The transverse-field Ising model on a polyhedron of 8 triangles and 1 hexagon, at Γ = 4

With Pauli matrices on 8 sites, H = C − Γ Σ Xᵢ and C = Σ J ZᵢZⱼ over 15 bonds:
J = −1 on 1–2, 1–6, 1–8, 2–3, 2–6, 3–4, 3–5, 3–6, 4–5, 4–7, 5–6, 5–7, 6–7, 6–8, 7–8
Bound the lowest energy E₀.

Bounds are rounded outwards (lower ones down, upper ones up), and the values g(b) are rounded down before they are summed. Errors come from the printed bounds.

C is least, −15, in 2 configurations, such as all up. So −15 − 8×4 = −47 ≤ E₀ ≤ −32, the energy with every X = 1. Give each site half of its bonds' energy, of size at most ½Σ|J|. Xᵢ anticommutes with that, so E₀ ≥ −4×√(4² + 1.5²) − 3×√(4² + 2²) − √(4² + 3²) ≥ −35.505.

No off-diagonal element is positive, so E₀ ≥ min Hψ/ψ over configurations, for any ψ > 0 (Barta). Take ψ = r^(C/2) with r = 0.874. If flipping site i raises C by 2bᵢ, then Hψ/ψ = Σ g(bᵢ) with g(b) = −b/2 − 4×0.874ᵇ, which is at least −4.783 at b = 6, −4.335 at 4, −4.171 at 3, −4.056 at 2, −3.996 at 1, −4 at 0, −4.077 at −1, −4.237 at −2, −4.492 at −3, −4.856 at −4, −5.975 at −6. The worst configuration at each value of C:
C | configurations | down spins of the worst | Hψ/ψ
−15 | 2 | {} | g(6) + 3g(4) + 4g(3) ≥ −34.472
−9 | 8 | {1} | 4g(4) + g(3) + 2g(1) + g(−3) ≥ −33.995
−7 | 10 | {3} | 2g(4) + 2g(3) + g(2) + 2g(1) + g(−4) ≥ −33.916
−5 | 18 | {4,5} | g(4) + 3g(3) + 2g(0) + g(−1) + g(−2) ≥ −33.162
−3 | 30 | {6} | g(3) + 3g(2) + 3g(1) + g(−6) ≥ −34.302
−1 | 42 | {1,3} | g(4) + 2g(2) + 2g(1) + g(−1) + g(−3) + g(−4) ≥ −33.864
1 | 60 | {3,7} | g(3) + g(2) + 2g(1) + g(0) + g(−1) + 2g(−4) ≥ −34.008
3 | 54 | {4,6} | 3g(1) + 3g(0) + g(−3) + g(−6) ≥ −34.455
5 | 26 | {1,3,4,6,7} | g(1) + 3g(0) + g(−1) + 2g(−3) + g(−4) ≥ −33.913
7 | 6 | {1,3,7} | 2g(0) + 3g(−1) + g(−3) + 2g(−4) ≥ −34.435
So Barta's bound is E₀ ≥ −34.472.

The eigenvector certifies −33.23151 ≤ E₀ ≤ −33.23150. It has mean X ≈ 0.95, and weight ≈ 0.066 on the 2 minima of C. Optimized Barta and Rayleigh bounds, with sizes counted after symmetry, and errors from that upper end relative to the 1.2315 that it gains below −32:
  log ψ ∝ C (1 parameter): −34.460 (99.8%) and −33.205 (2.2%)
  a weight per bond (9 parameters): −34.312 (88%) and −33.206 (2.1%)
  + ZᵢZⱼ at distance 2 (17 parameters): −33.449 (18%) and −33.23063 (0.071%)
  + all ZᵢZⱼ (18 parameters): −33.400 (14%) and −33.23084 (0.054%)
  + any function of each bᵢ (29 parameters): −33.259 (2.2%) and −33.23147 (<0.01%)
Minimizing ⟨H⟩ subject only to ⟨O†O⟩ ≥ 0 needs no enumeration. It gives −33.294 (5.1%; 60 moments) with O spanned by 1 and single Paulis, −33.294 (5.1%; 136 moments) with bond ZZ too and −33.23180 (0.024%; 825 moments, 0.7 s) with all bond strings.

The two simple lower bounds at other fields, each retuned:
Γ | anticommutation ≥ | r | Barta ≥ | E₀ ≤
0.25 | −15.14 | 0.53 | −15.22 | −15.07
1 | −17.09 | 0.679 | −16.99 | −16.12
3 | −28.48 | 0.836 | −27.45 | −25.88
10 | −81.49 | 0.9493 | −80.92 | −80.41